TM gap above band 4 of a square photonic crystal of round rods, with plane group p4mm

Light in the plane of an infinite crystal obeys −∇²E = (2πν)² εE, for the field perpendicular to the plane, where ν is 1 over the vacuum wavelength. The cell is spanned by perpendicular vectors of length 1. With centres in fractional coordinates, ε = 9 in a disc of radius 0.15 centred at (0, 0); ε = 9 in a disc of radius 0.3 centred at (1/2, 1/2); and ε = 2 elsewhere. Bound max ν₄(k) and min ν₅(k) over the Brillouin zone.

Bounds, including that on |k|, are rounded outwards (lower ones down, upper ones up). So are the percentages that bound gap/midgap, which come from the printed bounds on ν.

Wave vectors are listed in the reciprocal basis, so exp(2πi G·r) is periodic for integers G = (h, j), and |G|² = h² + j². The discs fill f = π×0.15² ≈ 0.07069 and π×0.3² ≈ 0.2827 of the cell. So ε has mean 4.474 and Fourier coefficients 7 × Σ f F S, where F = 2J₁(x)/x at x = 2π|G| × radius, and S is the mean of exp(−2πi G·r) over the centres. These are the first few, with each entry calculated from unrounded values:

G | G² | x | F | S | coefficient
(1, 0) | 1 | 0.94, 1.88 | 0.893, 0.617 | 1, −1 | −0.779
(1, 1) | 2 | 1.33, 2.67 | 0.794, 0.339 | 1, 1 | 1.064
(2, 0) | 4 | 1.88, 3.77 | 0.617, 0.013 | 1, 1 | 0.332
(2, 1) | 5 | 2.11, 4.21 | 0.539, −0.068 | 1, −1 | 0.401
(2, 2) | 8 | 2.67, 5.33 | 0.339, −0.130 | 1, 1 | −0.089
(3, 0) | 9 | 2.83, 5.65 | 0.283, −0.116 | 1, −1 | 0.371
(3, 1) | 10 | 2.98, 5.96 | 0.232, −0.095 | 1, 1 | −0.074

Write [g] for a function's matrix in the kept plane waves. Ritz's method, with [ε], gives upper bounds. By Cauchy–Schwarz, multiplication by a positive g is at least the operator that is [1/g]⁻¹ on those waves and 0 on the rest. Apply that to g = c − ε, with a constant c > 9. The omitted waves then decouple and see ε = c. So replacing [ε] by c − [1/g]⁻¹ gives lower bounds, so long as each omitted wave has |k + G|² ≥ cν².

Symmetry and time reversal leave 1/8 of the zone, a triangle with corners Γ = (0, 0), X = (1/2, 0) and M = (1/2, 1/2). There |k| ≤ 0.7072, so c = (least omitted |G| − 0.7072)²/0.7², rounded down, serves up to ν = 0.7. Where a coarse search puts the edges:

waves | next G² | c | ν₄ at X | ν₅ at X | time
13 | 5 | 4.77 | ≤ 0.484, no lower bound | ≤ 0.572, no lower bound | 4 ms
45 | 16 | 22.1 | [0.4679, 0.4739] | [0.5465, 0.5541] | 11 ms
137 | 45 | 73.4 | [0.47257, 0.47340] | [0.55220, 0.55307] | 40 ms
349 | 113 | 200 | [0.47313, 0.47332] | [0.55277, 0.55297] | 0.3 s

With 349 waves, the symmetry points and corners have:

k | vacuum ν² | ν₄ | ν₅
Γ | 0, 1 (×4) | [0.443, 0.444] | [0.566, 0.567]
X | 1/4 (×2), 5/4 (×4) | [0.473, 0.474] | [0.552, 0.553]
M | 1/2 (×4), 5/2 (×8) | [0.362, 0.363] | [0.650, 0.652]

The quadratic form is convex in k. So on a triangle, the top Ritz value in the centre's four lowest states is greatest at a corner, and bounds ν₄ from above. Five triangles give ν₄ ≤ 0.4950:

corners | its ν there
Γ, (1/4, 0), (1/8, 1/8) | 0.4557, 0.4644, 0.4675
(1/8, 1/8), (1/4, 0), (1/4, 1/4) | 0.4674, 0.4654, 0.4821
(1/4, 0), X, (1/4, 1/4) | 0.4694, 0.4887, 0.4792
(1/4, 1/4), X, (1/2, 1/4) | 0.4685, 0.4950, 0.4377
(1/4, 1/4), (1/2, 1/4), M | 0.4797, 0.4329, 0.3675

For ν₅, take the lower-bound form, replace it by its tangent in k at the centre, and add a large penalty, of rank four, on its own four lowest states there. The least eigenvalue is then at most ν₅², and concave in k, so it's least at a corner. Five triangles give ν₅ ≥ 0.5341:

corners | its ν there
Γ, (1/4, 0), (1/4, 1/4) | 0.5451, 0.5678, 0.5659
(1/4, 0), X, (1/4, 1/4) | 0.5654, 0.5341, 0.5836
(1/4, 1/4), (3/8, 1/8), (1/2, 1/4) | 0.5922, 0.5697, 0.6021
(1/4, 1/4), (1/2, 1/4), M | 0.5803, 0.6047, 0.6450
(3/8, 1/8), X, (1/2, 1/4) | 0.5708, 0.5370, 0.5994

Now bisect the worst cell repeatedly, each half keeping its parent's bound if that is better.

triangles | max ν₄ ≤ | min ν₅ ≥ | gap/midgap ≥ | time
1 + 1 | 0.5336 | 0.5068 | not proved | 0.1 s
5 + 5 | 0.4950 | 0.5341 | 7.5% | 0.6 s
20 + 20 | 0.4740 | 0.5525 | 15.2% | 2.0 s
80 + 80 | 0.4734 | 0.5527 | 15.4% | 8.5 s

So 0.4734 < ν < 0.5527 has no TM mode. Conversely ν₄ ≥ 0.47313 at X and ν₅ ≤ 0.55297 there too, which encloses both edges and limits the ratio to 15.6%. Before rounding, the cutoff's uncertainty in those two levels makes up nearly all of the enclosures' combined width. Those two Ritz states hold 90% and 59% of their electric energy where ε = 9.

TE modes fill this gap: band 4 runs from below 0.436 at M to above 0.569 at X.

With 145 waves and other sizes:

radius | max ν₄ | min ν₅
0.12, 0.27 | [0.508, 0.510] | [0.580, 0.582]
0.14, 0.29 | [0.483, 0.485] | [0.562, 0.564]
0.16, 0.31 | [0.462, 0.464] | [0.540, 0.542]
0.18, 0.33 | [0.446, 0.447] | [0.517, 0.519]

Raising ε anywhere lowers every frequency, so 0.51 < ν < 0.517 stays free of TM modes even if each radius errs independently by up to 0.03.